The saturation field of the symmetric periodic Anderson model on the two-leg ladder

Spin-½ electrons move on an infinite one-dimensional lattice with sites A and B in each cell. Each site i also has a second orbital, labelled i′. Each cell's bonds, with the far end's cell offset in brackets, are of two types:
  α (legs): A–A(1), B–B(1), with t = 1
  β (rungs): A–B, with t = 0.5
Each site has three bonds.

  H = −Σ_bonds t T_ij + Σ_sites [(U₂/2) q_i′² − v T_ii′],

with T_ij = Σ_σ (c†_iσ c_jσ + h.c.) and q_i = n_i − 1. Here U₂ = 4 and v = 2. There are n = 2 electrons per site, or 4 per cell. A field adds −ω times the total Sᶻ. What is the least ω = ω_c at which the state with all spins up is a ground state?

Bounds are rounded outwards (lower ones down, upper ones up), and Lanczos's values of Δ up. Percentages come from the printed bounds.

A lower bound on ω_c. The polarized state cannot hop, and is an eigenstate of H with energy 0 per site. If one flipped spin changes H by Δ, a dilute gas of them wins for ω < −Δ. Apply 3 S⁻_A − S⁻_A′ − 3 S⁻_B + S⁻_B′, summed over the cells R with phase exp(ikR) at k = π. Lanczos's recursion from this state has the diagonal elements 0, 256/209, ≈0.52557, ≈1.9219, ≈−0.15334 and squared couplings 20.9, ≈12.973, ≈16.539, ≈17.777. Numbers marked ≈ are rounded from exact fractions, which the later steps use. Two vectors give Δ = 128/209 − √(16384/43681 + 20.9) ≤ −4.0000, and further ones −5.1359, −5.6777 and −6.0965.
A larger basis has every configuration, up to translation, that H reaches in a few steps from a flip within one site. With 152 of them, the lowest Δ is about −3.689 at k = 0, −4.069 at π/6, −4.776 at π/3, −5.425 at π/2, −5.936 at 2π/3, −6.263 at 5π/6 and −6.375 at π. At k = π the proved bounds are:
steps | configurations | ω_c is at least
1 | 26 | 4.8232
2 | 56 | 5.7560
3 | 88 | 6.1373
4 | 120 | 6.2963
6 | 184 | 6.4191
9 | 280 | 6.4763
12 | 376 | 6.4966
The flip can also fall apart. A hole at k = π changes H by at most −3.2603, and a distant down electron at k = 0 by at most −3.2603, so ω_c ≥ 6.5206, which is better.

An upper bound. Spread the terms of one cell of H − ωSᶻ over equivalent places in a cluster operator h, or in several (I, II, …). The whole is then a positive sum of symmetric copies of these, so if all spins up is lowest in each, it is an exact ground state. The table has the least ω for which this was proved, with each type of term's total shared equally and with the shares optimized. In equal sharing, each of several clusters counts once for every symmetric copy that it has per cell. All sites are equivalent. Sites are named by position, so B1 is site B of cell 1.
row | sites | bonds | equal weights | optimized | excess over 6.5206 | seconds
(a) | A0 A1; A0 B0 | 1α; 1β | 7.442 | 6.575 | 0.83% | 0.2
(b) | A0 B0 A1 | 1α 1β | 7.602 | 6.557 | 0.56% | 0.7
(c) | A0 B0 A1 B1 | 2α 2β | 6.549 | 6.549 | 0.44% | 6
(d) | A0 A1 B1 A2 | 2α 1β | 7.431 | 6.549 | 0.44% | 15

Row (a), with sites numbered from 1 as listed, has bonds α 12 in I and β 12 in II. At ω = 6.58, take
  h on I = −2.632(T_11′ + T_22′)/2 − 2 T_12 + 2.653(q_1′² + q_2′²)/2 − 10.079(Sᶻ_1 + Sᶻ_2)/2 − 8.624(Sᶻ_1′ + Sᶻ_2′)/2.
  h on II = −1.368(T_11′ + T_22′)/2 − 0.5 T_12 + 1.347(q_1′² + q_2′²)/2 − 3.081(Sᶻ_1 + Sᶻ_2)/2 − 4.536(Sᶻ_1′ + Sᶻ_2′)/2.
All spins up has −9.3515 and −3.8085. With Sᶻ lower by ½, 1, 3/2, … the lowest levels exceed that by about 0.02, 0.004, 2.35, 3.74, 6.67, 8.80, 13.76, 18.70 on I; 0.01, 0.002, 0.75, 1.37, 2.95, 4.20, 5.96, 7.62 on II. So ω_c ≤ 6.58. The table's 6.575 has a separate certificate, not shown, with less rounded coefficients.

Row (c) has bonds α 13 24, β 12 34. At ω = 6.55, take
  h = −4(T_11′ + T_22′ + T_33′ + T_44′)/4 − 2(T_13 + T_24)/2 − 0.5(T_12 + T_34)/2 + 4(q_1′² + q_2′² + q_3′² + q_4′²)/4 − 13.1(Sᶻ_1 + Sᶻ_2 + Sᶻ_3 + Sᶻ_4)/4 − 13.1(Sᶻ_1′ + Sᶻ_2′ + Sᶻ_3′ + Sᶻ_4′)/4.
All spins up has −13.1. The levels exceed that by about 0.007, 0.0009, 0.42, 0.80, 2.17, 3.24, 4.70, 5.79, 7.98, 9.79, 12.00, 13.90, 16.79, 19.65, 22.93, 26.20. So ω_c ≤ 6.55. The table's 6.549 has a separate certificate.

Result: 6.5206 ≤ ω_c ≤ 6.549. So no larger complex can lie more than 0.0284 per flip below the best of the trial states. The upper bound comes from the separate certificate for row (c).